H₂⁺ in a hard spheroid

Let r₁ and r₂ be the distances from z = −0.25 and z = 0.25 on the axis. An electron is kept to r₁ + r₂ < 1.5, with ψ = 0 on the boundary and H = −½∇² − 1/r₁ − 1/r₂, in atomic units. Enclose E, the lowest level with L_z = 0, in the 3D continuum.

Bounds are rounded outwards (lower ones down, upper ones up), as are the least and greatest ratios before they are added. Gaps come from the printed numbers.

Removing the wall and merging the charges gives E ≥ −2.

With ξ, η = (r₁ ± r₂)/0.5 and ψ = f(ξ)g(η), 2r₁r₂(H − ε)ψ/ψ = α(ξ) + β(η), where
  αf = (1 − ξ²)f″ − 2ξf′ − (0.125εξ² + ξ)f,
  βg = (η² − 1)g″ + 2ηg′ + 0.125εη²g.
For positive f and g that vanish at the wall, min α + min β ≥ 0 proves E ≥ ε, and max α + max β ≤ 0 proves E ≤ ε, since (H − ε)ψ/ψ then has one sign (Barta). Put ξ = 1 + 2t in f and η = 1 − 2t in g, with derivatives in t from now on. When a quotient's numerator and denominator are expanded in t^j(1 − t)^(n − j), it is a weighted mean of the ratios of their coefficients.

At ε = 3.4:
  αf = −(t + t²)f″ − (1 + 2t)f′ − (1.425 + 3.7t + 1.7t²)f, and a finite α needs f″(1) = −(3/2)f′(1),
  f = (1 − t)(20 − 6t − 3t² + t³) = 20 − 26t + 3t² + 4t³ − t⁴,
  α = (−2.5 + 0.55t + 4.475t² − 0.125t³ + 1.4t⁴ − 1.7t⁵)/(20 − 6t − 3t² + t³),
  with ratios −2.5/20 ≈ −0.12500, −11.95/94 ≈ −0.12713, −18.325/173 ≈ −0.10592, −8.4/156 ≈ −0.05385, 4.275/69 ≈ 0.06196, 2.1/12 ≈ 0.17500.
  βg = −(t − t²)g″ − (1 − 2t)g′ + (0.425 − 1.7t + 1.7t²)g,
  g = 25 + 7t − 6t² − 2t³ + t⁴,
  β = (3.625 − 1.525t + 10.05t² − 18.75t³ + 13.625t⁴ − 5.1t⁵ + 1.7t⁶)/(25 + 7t − 6t² − 2t³ + t⁴),
  with ratios 3.625/25 ≈ 0.14500, 20.225/157 ≈ 0.12882, 56.8/404 ≈ 0.14059, 78.7/544 ≈ 0.14467, 56.8/404 ≈ 0.14059, 20.225/157 ≈ 0.12882, 3.625/25 ≈ 0.14500.
Since −0.1272 + 0.1288 > 0, E ≥ 3.4.

At ε = 3.7:
  αf = −(t + t²)f″ − (1 + 2t)f′ − (1.4625 + 3.85t + 1.85t²)f,
  f = (1 − t)(60 − 17t − 11t² + 4t³) = 60 − 77t + 6t² + 15t³ − 4t⁴,
  α = (−10.75 + 0.8625t + 6.5375t² − 12.05t³ + 4.95t⁴ − 7.4t⁵)/(60 − 17t − 11t² + 4t³),
  with ratios −10.75/60 ≈ −0.1792, −52.8875/283 ≈ −0.1869, −97.5125/521 ≈ −0.1872, −94.7625/469 ≈ −0.2021, −49.8375/207 ≈ −0.2408, −17.85/36 ≈ −0.4958.
  βg = −(t − t²)g″ − (1 − 2t)g′ + (0.4625 − 1.85t + 1.85t²)g,
  g = 7 + 2t − 2t²,
  β = (1.2375 − 0.025t − 3.675t² + 7.4t³ − 3.7t⁴)/(7 + 2t − 2t²),
  with ratios 1.2375/7 ≈ 0.1768, 4.925/30 ≈ 0.1642, 3.675/46 ≈ 0.0799, 4.925/30 ≈ 0.1642, 1.2375/7 ≈ 0.1768.
Since −0.179 + 0.177 < 0, E ≤ 3.7.

Polynomials fitted to flatten α and β do better, and are checked exactly. Numerical solutions guide the fits and each ε. The ranges are taken at ε ≈ E, and gaps are relative to the rise 5.54 above the free level for charge 2.
degree | range of α | range of β | lower | upper | relative gap | seconds
2 | 0.36 | 0.0082 | 2.6 | 5.4 | 0.51 | 0.2
3 | 0.37 | 0.0082 | 2.6 | 5.4 | 0.51 | 0.2
4 | 0.016 | 4.5e-5 | 3.503 | 3.573 | 0.013 | 0.1
6 | 3.1e-4 | 1.2e-7 | 3.5351 | 3.5365 | 2.5e-4 | 0.1
8 | 1.4e-5 | 1.8e-10 | 3.535629 | 3.535690 | 1.1e-5 | 0.1
11 | 9.2e-8 | 1.8e-13 | 3.53565802 | 3.53565843 | 7.4e-8 | 0.1
α and β approach the separation constants −0.1445 and 0.1445 (uncertified).

Scaling the wall and both foci together:
focus's z | lower | upper
0.175 | 10.93743 | 10.93744
0.225 | 5.11961 | 5.11962
0.25 | 3.53565 | 3.53566
0.35 | 0.53894 | 0.53895